Deep tunnelling of CD₃ in methanesulfonic acid

The CD₃ group of methanesulfonic acid (SMILES CS(=O)(=O)O), with the dihedral C–S–O–H near 120°, turns about its C–S bond. In cm⁻¹, on 2π-periodic functions,

H = −2.72 d²/dφ² + V, V = 1112(1 − cos 3φ)/2 − 2(1 − cos 6φ)/2.

V was fitted to MP2/def2-TZVP energies along a relaxed scan, and F = 2.72 comes from the reduced moment of inertia; the rounded numbers define H.

The ground state, of energy E₀, has period 2π/3. The lowest level whose state gains a phase exp(2πi/3) over that angle lies higher by δ. Bound δ without subtracting two energies. All claims are about this model, not about experiment.

Bounds on E₀, δ and the integrals M and R are rounded outwards (lower ones down, upper ones up), but the tabulated q± and ψ± to the nearest. Ratios, percentages and bounds on δ come from the printed numbers.

Put θ = 3φ, let ψ be the ground state, and write M = ∫ψ² dθ and R = ∫ψ⁻² dθ over one period. Write the other state as fψ, with f(θ + 2π) = exp(2πi/3)f(θ). Then δ = min 24.48∫ψ²|f′|²/∫ψ²|f|². Over any period f changes by √3|f|, so by Cauchy–Schwarz 3|f|² ≤ R∫ψ²|f′|², and δ ≥ 73.44/(MR). Since 4·2 < 1112, V rises all the way from θ = 0 to π, and ψ falls. Now try f = 1 + (exp(2πi/3) − 1)t, with t(θ) = R⁻¹∫₀^θ ψ⁻². It has |f|² = 1 − 3t(1 − t), and ψ²t ≤ θ/R up to π, so ∫ψ²|f|² ≥ M − 3π²/R and δ ≤ 73.44/(MR − 3π²).

A rough E₀ is enough. With c = cos θ, exp(3.23c) has local energy 298.6026 − 476.9296c + 257.3974c² ≥ 77.6, which is Barta's lower bound. The state cos^12(θ/2) has ⟨c⟩ = 12/13 and energy 24.48·12²/92 + 1112/26 − 2·25/(13·14) ≈ 38.32 + 42.77 − 0.27. So 77.6 ≤ E₀ ≤ 80.9.

Start at the barrier top with ψ = 1, ψ′ = 0, and follow ψ″ = qψ, q = (V − E₀)/24.48, into the well. By Sturm's comparison a larger q makes ψ larger. On 6 steps of 30°, use q₊ = (max V − 77.6)/24.48 or q₋ = (min V − 80.9)/24.48, with values of ψ± at each step's end:

θ | V | q₋ | q₊ | ψ₋ | ψ₊
180° to 150° | 1112.0 to 1037.0 | 39.06 | 42.25 | 13.2 | 15.1
150° to 120° | 1037.0 to 832.5 | 30.70 | 39.19 | 255 | 406
120° to 90° | 832.5 to 554.0 | 19.33 | 30.84 | 2880 | 7910
90° to 60° | 554.0 to 276.5 | 7.990 | 19.46 | 16000 | 90000
60° to 30° | 276.5 to 74.0 | −0.2823 | 8.125 | 39300 | 505000
30° to 0° | 74.0 to 0.0 | −3.305 | −0.1475 | held | 1260000

The first entries are cosh(6.250π/6) and cosh(6.500π/6). ψ₋ is held constant from the step on which it would turn down, since the true ψ keeps rising. Integrating exactly, M ≤ 2∫ψ₊² ≤ 9.54×10¹¹ and R ≤ 2∫ψ₋⁻² ≤ 0.321, which already proves δ ≥ 2.39×10⁻¹⁰ cm⁻¹. The table refines the steps, and its starred rows use 80.669 ≤ E₀ ≤ 80.671, from 13 plane waves and a Schur complement.

steps | M | R | δ | upper/lower | time
6 | [2.55×10⁹, 9.54×10¹¹] | [0.307, 0.321] | [2.39×10⁻¹⁰, 9.39×10⁻⁸] | 390 | <1 ms
20 | [2.47×10¹⁰, 1.53×10¹¹] | [0.3078, 0.3098] | [1.54×10⁻⁹, 9.66×10⁻⁹] | 6.3 | 2 ms
100 | [5.00×10¹⁰, 7.75×10¹⁰] | [0.30808, 0.30879] | [3.06×10⁻⁹, 4.77×10⁻⁹] | 1.56 | 7 ms
500 | [5.74×10¹⁰, 6.76×10¹⁰] | [0.30815, 0.30869] | [3.51×10⁻⁹, 4.16×10⁻⁹] | 1.19 | 30 ms
2500 | [5.90×10¹⁰, 6.58×10¹⁰] | [0.30816, 0.30868] | [3.61×10⁻⁹, 4.04×10⁻⁹] | 1.12 | 200 ms
2500* | [5.942×10¹⁰, 6.026×10¹⁰] | [0.3086298, 0.3086384] | [3.948×10⁻⁹, 4.005×10⁻⁹] | 1.014 | 200 ms
20000* | [5.978×10¹⁰, 5.990×10¹⁰] | [0.3086333, 0.3086348] | [3.9724×10⁻⁹, 3.9805×10⁻⁹] | 1.0020 | 1.4 s

At 2500 steps the rough E₀ accounts for 88% of ln(upper/lower). In the end E₀ is known to 0.002 cm⁻¹ and δ to 8.1×10⁻¹², or 0.20% of itself; subtraction would need both levels to 14 digits (uncertified, it gives 3.9766×10⁻⁹). Half a tunnelling period of the CD₃ group in methanesulfonic acid is about 0.0042 s. Mathieu's deep-well formula 146.88·√(2/π)·s^(3/4)·exp(−4√s), with s = 1112/24.48 ≈ 45.4248 and the term −2(1 − cos 6φ)/2 ignored, gives 4.01×10⁻⁹, or 1.01 times the lower bound.

Gaps and ratios use the printed bounds unless stated. Intermediate decimals and uncertified values are each rounded from full precision. The final bounds are the row with 20000 steps, and the worked staircase is the first row.